Three different atoms in a one-dimensional trap

Atoms A, B and C of masses 4, 4 and 3 move on a continuous line, each in a harmonic trap with ħ = ω = 1. Pairs repel by gδ(x − x′), with g(AB) = 1, g(AC) = 3 and g(BC) = 0.5. E is the second level of even parity of the internal motion, without the centre of mass's ½.

Bounds are rounded outwards (lower ones down, upper ones up). Gaps come from the printed numbers.

In mass-scaled coordinates this is a plane oscillator, where a pair of reduced mass μ makes a δ line of strength γ = g√μ: 1√2 = 1.4142 for AB, 3√(12/7) = 3.9279 for AC and 0.5√(12/7) = 0.65465 for BC. Each ordering fills a wedge of angle φ, with cos²φ = 2 × (12/7)/4² = 3/14 (62.425°) for BAC, cos²φ = 2 × (12/7)/4² = 3/14 (62.425°) for ABC and cos²φ = (12/7) × (12/7)/3² = 16/49 (55.150°) for ACB. Free levels are 1, 3, 3, 3, 5, 5, 5, 5, …, and hard cores on all three pairs give 1 + 180°/62.425° in ABC, so 3 ≤ E ≤ 3.884.

In the free states with (2, 0), (1, 1) and (0, 2) quanta along and across AB, √π V = 1.4142 × [[1, 0, 0], [0, 0, 0], [0, 0, 1/2]] + 3.9279 × [[139/392, −0.1036, 99/392], [−0.1036, 99/196, 0.3938], [99/392, 0.3938, 251/392]] + 0.65465 × [[139/392, 0.1036, 99/392], [0.1036, 99/196, −0.3938], [99/392, −0.3938, 251/392]] ≈ [[3.039, −0.339, 1.157], [−0.339, 2.315, 1.289], [1.157, 1.289, 3.641]], with eigenvalues 1.078, 3.070 and 4.847, so first order estimates 3 + 1.078/√π = 3.608.

Weinstein weakens each line by letting it act on only n Hermite modes. With G their free resolvent, each negative eigenvalue of 1/γ + G(ε) is a level lifted above ε. Take ε = 3.12 and the mode exp(−x²/2), which leaves 2.62 for the motion across. On one line G = Γ(−1.06)/2Γ(−0.56) = −2.2708. Between lines √π G = Σⱼ C(2j, j) 4⁻ʲ cos²ʲφ/(2j + 1 − ε):
AB and AC: −1/2.12 − (3/28)/0.12 + (27/1568)/1.88 + 0.00307/3.88 + 0.000577/5.88 + …, so the whole series gives G = −0.7642
AB and BC: −1/2.12 − (3/28)/0.12 + (27/1568)/1.88 + 0.00307/3.88 + 0.000577/5.88 + …, so G = −0.7642
AC and BC: −1/2.12 − (8/49)/0.12 + (96/2401)/1.88 + 0.0109/3.88 + 0.00311/5.88 + …, so G = −1.0198.
On AB, AC and BC, 1/γ + G = [[0.7071 − 2.2708, −0.7642, −0.7642], [−0.7642, 0.2546 − 2.2708, −1.0198], [−0.7642, −1.0198, 1.5275 − 2.2708]], with eigenvalues −3.24, −0.993 and −0.092. Of four free levels under 3.12, one can stay, so E ≥ 3.12. At 3.17, [[−0.862, −0.610, −0.610], [−0.610, −1.314, −0.788], [−0.610, −0.788, −0.041]] lifts two of four, too few.

Rayleigh–Ritz with polynomials in each wedge's polar coordinates gives upper bounds. Gaps are relative to the shift from 3, about 0.419.
n | trial functions | lower | upper | gap | time
1 | hard cores | 3.12 | 3.89 | 184% | 60 ms
2 | 19 | 3.417 | 3.434 | 4.1% | 70 ms
4 | 61 | 3.418744 | 3.418837 | 0.022% | 80 ms
8 | 127 | 3.418811 | 3.418829 | 0.0043% | 0.11 s
16 | 271 | 3.4188237 | 3.4188282 | 0.0011% | 0.22 s
32 | 433 | 3.4188268 | 3.4188282 | 0.00033% | 0.58 s
So 3.4188268 ≤ E ≤ 3.4188282. Eight modes give 3.221 without AB (whose trial ⟨V⟩ is 0.138), 3.143 without AC (whose trial ⟨V⟩ is 0.024) and 3.308 without BC (whose trial ⟨V⟩ is 0.103).

The same methods enclose the other low levels of this symmetry.
level | free | bounds (lower at n = 8) | all cores hard
lowest | 1 | [2.4290, 2.4304] | 1 + 180°/62.425° ≈ 3.883 in BAC
third | 3 | [3.760098, 3.760118] | 1 + 180°/55.150° ≈ 4.264 in ACB
fourth | 3 | [4.2934, 4.2970] | 3 + 180°/62.425° ≈ 5.883 in BAC
fifth | 5 | [5.332375, 5.332395] | 3 + 180°/62.425° ≈ 5.883 in ABC
sixth | 5 | [5.473409, 5.473442] | 3 + 180°/55.150° ≈ 6.264 in ACB

Scaling all couplings:
g(AB), g(AC), g(BC) | lower at n = 16 | upper
0.1, 0.3, 0.05 | 3.0586767 | 3.0586768
0.5, 1.5, 0.25 | 3.2528072 | 3.2528096
2, 6, 1 | 3.5985360 | 3.5985394
10, 30, 5 | 3.8235289 | 3.8235293